The Neumann gap of a polyomino of 19 squares

· · · · A ·
· B C D E F
· G H I J K
· L M N O P
Q R S · · ·

With ∂ψ/∂n = 0 on the boundary of these 19 unit squares, the continuum −∇² has λ₁ = 0. Bound λ₂. How good are the upper bounds from its area and moments?

Bounds are rounded outwards (lower ones down, upper ones up). Widths and ratios come from the printed bounds.

Let m be the mean of ψ on a square. Over adjacent pairs, Σ(m − m′)² ≤ ∫|∇ψ|², and the variance within the squares is at most ∫|∇ψ|²/π². Adding the variances between and within them gives 1/λ₂ ≤ 1/a + 1/π², where a is the gap of the squares' graph Laplacian.

Dropping BG, DI, EJ, FK, LM, MN, NO, OP and RS leaves a tree. Join every pair of squares by its path. By Cauchy–Schwarz, 19/a is at most the largest total length of the paths through one link.

link | smaller side | sizes | each side's summed distances to it | total length
CH | ABCDEF | 6, 13 | 10, 28 | 6×13 + 13×10 + 6×28 = 376
HI | IJKNOP | 6, 13 | 9, 29 | 6×13 + 13×9 + 6×29 = 369
CD | ADEF | 4, 15 | 5, 42 | 4×15 + 15×5 + 4×42 = 303
IJ | JKOP | 4, 15 | 4, 43 | 4×15 + 15×4 + 4×43 = 292
GH | GLQR | 4, 15 | 6, 34 | 4×15 + 15×6 + 4×34 = 286
DE | AEF | 3, 16 | 2, 57 | 3×16 + 16×2 + 3×57 = 251
GL | LQR | 3, 16 | 3, 49 | 3×16 + 16×3 + 3×49 = 243
LR | QR | 2, 17 | 1, 65 | 2×17 + 17×1 + 2×65 = 181
JK | KP | 2, 17 | 1, 59 | 2×17 + 17×1 + 2×59 = 169
HM | MS | 2, 17 | 1, 41 | 2×17 + 17×1 + 2×41 = 133
QR | Q | 1, 18 | 0, 82 | 18 + 82 = 100
KP | P | 1, 18 | 0, 76 | 18 + 76 = 94
AE | A | 1, 18 | 0, 74 | 18 + 74 = 92
EF | F | 1, 18 | 0, 74 | 18 + 74 = 92
JO | O | 1, 18 | 0, 61 | 18 + 61 = 79
MS | S | 1, 18 | 0, 58 | 18 + 58 = 76
BC | B | 1, 18 | 0, 50 | 18 + 50 = 68
IN | N | 1, 18 | 0, 50 | 18 + 50 = 68

So a ≥ 19/376 and λ₂ ≥ 0.0502. The full Laplacian has the diagonal (1, 2, 3, 3, 4, 2, 3, 4, 4, 4, 3, 3, 4, 3, 3, 2, 1, 3, 2). With 0.235 taken off it, the pivots are 0.765, 1.77, 2.20, 2.31, 2.02, 1.27, 2.02, 2.32, 2.41, 2.24, 0.897, 1.81, 1.53, −0.777, 11.8, 2.47, 0.765, 0.927, 0.0074. Only N's is negative, so a > 0.235 and λ₂ ≥ 0.229. From above, try a bilinear ψ with these corner values:

  ·   ·   ·   · −14 −13   ·
  ·   6   4  −2 −10 −13 −14
  ·   7   5  −1  −7 −12 −14
  ·  11   8   2  −5 −11 −13
 21  17  13   7  −4 −11 −13
 21  19  15  13   ·   ·   ·

Summed from A to S, ∫|∇ψ|² = (46 + 30 + 222 + 322 + 124 + 16 + 112 + 270 + 292 + 196 + 30 + 256 + 366 + 556 + 256 + 24 + 64 + 120 + 208)/6 = 585, ∫ψ² = (5644 + 1104 + 192 + 1060 + 4030 + 6328 + 2218 + 576 + 418 + 2854 + 5640 + 5530 + 2208 + 274 + 2290 + 5196 + 13720 + 9276 + 5284)/36 = 12307/6 and ∫ψ = 1/2. Without its mean, ψ gives λ₂ ≤ 0.286. On triangles of diameter h, Crouzeix–Raviart elements with Liu's correction, and conforming linear ones, give these lower and upper bounds:

h | edges | lower | upper | width/upper | time
1 | 125 | 0.249 | 0.284 | 12% | 10 ms
1/2 | 478 | 0.259 | 0.272 | 4.8% | 20 ms
1/4 | 1868 | 0.2627 | 0.2676 | 1.8% | 50 ms
1/8 | 7384 | 0.2641 | 0.2660 | 0.71% | 0.4 s (also bounding λ₃ to λ₆)

From the picture's lower left corner, the centroid is (123/38, 87/38), the variances of x and y are 10321/4332 and 6097/4332, and their covariance is 246/361. So 2x + y, less its mean, gives λ₂ ≤ 0.366, which is 1.4 times the table's 0.2660. The disc of equal area (Szegő–Weinberger) gives 1.8412²π/19 ≤ 0.561, or 2.1 times.